The spin of six strongly repelling electrons on a seven-site cluster with 15 bonds

The seven sites have one orbital each, and the 15 bonds are 1–2–3–4–5–6, 1–3, 1–4, 1–5, 1–6, 1–7, 2–7, 3–5, 3–7, 4–7 and 5–7. The Hamiltonian is H = −t Σ hᵢⱼ + U Σ nᵢ↑nᵢ↓, where hᵢⱼ = Σσ (c†ᵢσ cⱼσ + h.c.) hops along a bond. Here t = −1, so energies are in units of |t|.

This finite Hubbard model holds six electrons, and E(S) is its lowest energy with total spin S. Which spin does the ground state have at large U, and from which U on can that be proved?

Each U that suffices for the proof is rounded up, as are bounds marked ≤, and any U up to which a trial state wins is rounded down. Ratios and percentages come from the printed numbers.

The one-electron levels are −1.8068, −1.7405, −1 (twice), 0.1777, 0.7798 and 4.5898. The fully polarized state fills the lowest six, for an energy of −4.5898 at any U. There is one hole, and the product of the matrix elements −t is positive around every loop, so Nagaoka's theorem puts that state among the lowest at U = ∞. Let T be the hopping, P project on states with no doubly occupied site, and Q = 1 − P. At U = ∞ only PTP is left.

S | multiplets in P | in Q | lowest of T | lowest of PTP
0 | 35 | 455 | −9.0946 | −3.4870
1 | 63 | 525 | −9.0946 | −4.2075
2 | 35 | 105 | −7.1764 | −4.5028
3 | 7 | 0 | −4.5898 | −4.5898

The septet wins at U = ∞, and since that state feels no repulsion, its energy E* ≈ −4.5898 is an upper bound at every U. For another spin, let γ be the height of PTP above E*, and κ the depth of T below E*, so that Q(H − E*)Q ≥ U − κ. With B = QTP, the Schur complement shows that this spin lies above E* once U > κ + ‖B(PTP − E*)⁻¹B†‖, and more crudely once U > κ + ‖B‖²/γ. For S = 2 the crude value is about 2.5866 + 18.79/0.0870. Keeping all of QHQ gives the exact U at which the spin passes E*. Each value is rounded up and verified (0.3 s in all), and covers every larger U.

S | κ | γ | ‖B‖² | U that suffices: crude | with the resolvent | with all of QHQ
0 | 4.5048 | 1.1028 | 27.87 | 29.8 | 17.8 | 11.4
1 | 4.5048 | 0.3823 | 25.34 | 70.8 | 29.7 | 23.8
2 | 2.5866 | 0.0870 | 18.79 | 219 | 49.9 | 45.9

So the ground state is a septet for every U ≥ 45.9. The crude test asks for 4.8 times that, and the resolvent for 1.09 times. Trial states show where full polarization fails. Moving the top electron to the lowest orbital with its spin reversed gains 2.5866, and costs U times the double occupancy Σ⟨nᵢ↑⟩⟨nᵢ↓⟩ = 0.773×0.054 + 0.677×0.316 + 2×0.754×0.153 + 0.859×0.093 + 0.672×0.215 + 0.511×0.016 ≈ 0.719. A Gutzwiller factor g on the doubly occupied amplitudes trades one for the other.

g | ⟨T⟩ − E* ≤ | double occupancy ≤ | beats E* for U <
1 | −2.5865 | 0.71897 | 3.59
0.7 | −2.4178 | 0.55626 | 4.34
0.5 | −1.9422 | 0.39009 | 4.97
0.3 | −0.9035 | 0.18716 | 4.82
0.2 | −0.1332 | 0.09284 | 1.43
0.1 | 0.7508 | 0.02495 | never

The best state with one reversed spin beats E* up to U = 45.8. The threshold for full polarization therefore lies between 45.8 and 45.9. The table's best Gutzwiller state gets to 11% of the latter. Uncertified values of E(S) − E*, for the spins that depend on U, are:

U | S = 0 | S = 1 | S = 2
1 | −3.409 | −3.502 | −1.957
2 | −2.570 | −2.700 | −1.492
5 | −1.091 | −1.302 | −0.740
10 | −0.138 | −0.509 | −0.329
20 | 0.455 | −0.070 | −0.115
50 | 0.840 | 0.200 | 0.007
100 | 0.971 | 0.291 | 0.047

Other electron numbers N < 7 go the same way.

N | E* | other S | κ | γ | ‖B‖² | U with the resolvent | with all of QHQ
2 | −3.5473 (S = 1) | 0 | 0.0663 | 0.3582 | 19.05 | 4.01 | 0.4
3 | −4.5983 (S = 1/2) | 3/2 | −0.0510 | 0.0510 | 0.00 | 0 | 0
4 | −5.5473 (S = 2) | 0 | 1.5473 | 0.4140 | 25.17 | 12.1 | 7.77
4 | the same | 1 | 0.8068 | 0.2744 | 21.86 | 10.8 | 6.51
5 | −5.3696 (S = 5/2) | 1/2 | 2.7250 | 0.3819 | 26.32 | 19.4 | 14.4
5 | the same | 3/2 | 1.9845 | 0.1373 | 21.31 | 27.6 | 23.7